A moment hierarchy for spins 1 on a trivalent cage of 6 quadrilaterals and 12 hexagons

All 32 sites have spin s = 1. H = Σ J Sᵢ·Sⱼ over 48 bonds:
J = 1 on the path 1–2–…–32, 1–6, 1–8, 2–29, 3–28, 4–25, 5–14, 7–12, 9–30, 10–19, 11–18, 13–16, 15–24, 17–22, 20–31, 21–32, 23–26, 27–32
It has 1.9×10¹⁵ states and 12 site symmetries. Enclose its ground-state energy E₀.

Bounds are rounded outwards (lower ones down, upper ones up). Gaps and percentages come from the printed bounds.

Luttinger–Tisza. The matrix J has det(x − J) = x²(x + 3)(x + 1)²(x − 1)²(x − 3)(x² − x − 4)(x² + x − 4)(x⁵ + 2x⁴ − 5x³ − 8x² + 4x + 3)²(x⁵ − 2x⁴ − 5x³ + 8x² + 4x − 3)². Its lowest eigenvalue is −3, so J + μ ⪰ 0 for μ = 3. Then H + ½Σ μSᵢ² is a sum of squares, and E₀ ≥ −½Σ μ s(s+1) = −½(32×3×2) ≥ −96.000. With s² instead, unentangled states have ⟨H⟩ ≥ −48.000.

Or split H into solvable pieces and their symmetry images, and add up the minima. S(A) sums the spins on the sites A:
  0.5 S₁·S(2,6,8) ≥ −0.5×1×(3 + 1) = −2 [6 images]
  0.5 S₃·S(2,4,28) ≥ −0.5×1×(3 + 1) = −2 [12 images]
  0.5 S₄·S(3,5,25) ≥ −0.5×1×(3 + 1) = −2 [6 images]
  0.5 S₇·S(6,8,12) ≥ −0.5×1×(3 + 1) = −2 [6 images]
  0.5 S₁₂·S(7,11,13) ≥ −0.5×1×(3 + 1) = −2; likewise S₂₇·S(26,28,32)
Pairs in several pieces get their full J: 2×0.5 = 1 on 1–2, 1–6, 3–4, 3–28, 4–5, 7–12 (and pairs equivalent by symmetry). So E₀ ≥ −6×2 − 12×2 − 6×2 − 6×2 − 2×2 = −64. Luttinger–Tisza's optimum would make 0.5 S₁·S(2,6,8) ≈ −3.0, below its minimum.

Singlets on 1–8, 2–29, 3–28, 4–25, 5–14, 6–7, 9–30, 10–19, 11–18, 12–13, 15–24, 16–17, 20–31, 21–32, 22–23, 26–27 give E₀ ≤ −16×2 = −32.

Matrix-product states of spin 0 keeping 10, 30, 100 and 300 multiplets (96 s) certify E₀ ≤ −57.546, −58.838, −59.287 and −59.362. From below, minimize ⟨H⟩ over moments that obey ⟨O†O⟩ ≥ 0 for O in a growing span of operators, and two commutator conditions that any ground state meets. Quadratics are Sᵢ·Sⱼ, Sᵢ×Sⱼ and the symmetric traceless tensors SᵢᵃSⱼᵇ (also with i = j). Gaps are relative to the best trial energy, −59.362:
  the identity and the 32 spins, which is Luttinger–Tisza with the best μ (57 moments, <0.1 s): E₀ ≥ −96.000, gap 62%
  + quadratics on the 48 bonds (549 moments, 0.4 s): E₀ ≥ −61.208, gap 3.1%
  + quadratics on 132 pairs within distance 2 (2433 moments, 10 s): E₀ ≥ −60.566, gap 2.0%
  + ⟨[H, Sᵢ·Sⱼ×Sₖ]⟩ = 0 on connected sites (2433 moments, 10 s): no gain at this precision
  + ⟨[O†, [H, O]]⟩ ≥ 0 on bonds (2433 moments, 11 s): no gain at this precision
So −1.8927 ≤ E₀/32 ≤ −1.8550. Entanglement gains at least −48 + 59.362 = 11.362, and the enclosure's width, 1.204, is 11% of that.

The quadratics gain 35.434 in reaching −60.566. That bound falls to −63.350 (8% of the gain lost) without Sᵢ·Sⱼ, falls to −76.278 (44% of the gain lost) without Sᵢ×Sⱼ and barely changes without the tensors.

Uncertified mean ⟨Sᵢ·Sⱼ⟩ in the last relaxation (trial state in brackets), for 96 of the 496 pairs:
  distance 1: −1.243 (−1.206) on 3 pairs like 1–2, −1.275 (−1.258) on 12 pairs like 1–6, −1.249 (−1.214) on 12 pairs like 3–4, −1.276 (−1.257) on 12 pairs like 3–28, −1.250 (−1.232) on 3 pairs like 4–5, −1.247 (−1.216) on 6 pairs like 7–12
  distance 2: 0.833 (0.826) on 12 pairs like 1–3
  distance 3: −0.819 (−0.796) on 12 pairs like 1–4
  distance 4: 0.790 (0.713) on 12 pairs like 1–11
  distance 5: −0.763 (−0.687) on 12 pairs like 1–16
The pieces' gap of 7.8% arises as the trial state's unrounded correlations give 0.5 S₁·S(2,6,8) ≈ −1.86 against −2, 0.5 S₃·S(2,4,28) ≈ −1.86 against −2, 0.5 S₄·S(3,5,25) ≈ −1.83 against −2, 0.5 S₇·S(6,8,12) ≈ −1.86 against −2 and 0.5 S₁₂·S(7,11,13) ≈ −1.82 against −2.

With ⟨H⟩ at most the trial energy, quadratics and commutators certify that in any ground state ⟨Sᵢ·Sⱼ⟩, averaged over the 3 pairs like 1–2, is in [−1.503, −0.688], out of [−2, 1]. Likewise S(S+1) ≤ 19.6, so the total spin is at most 3. As no loop is frustrated, Lieb–Mattis does better, and gives exactly 0.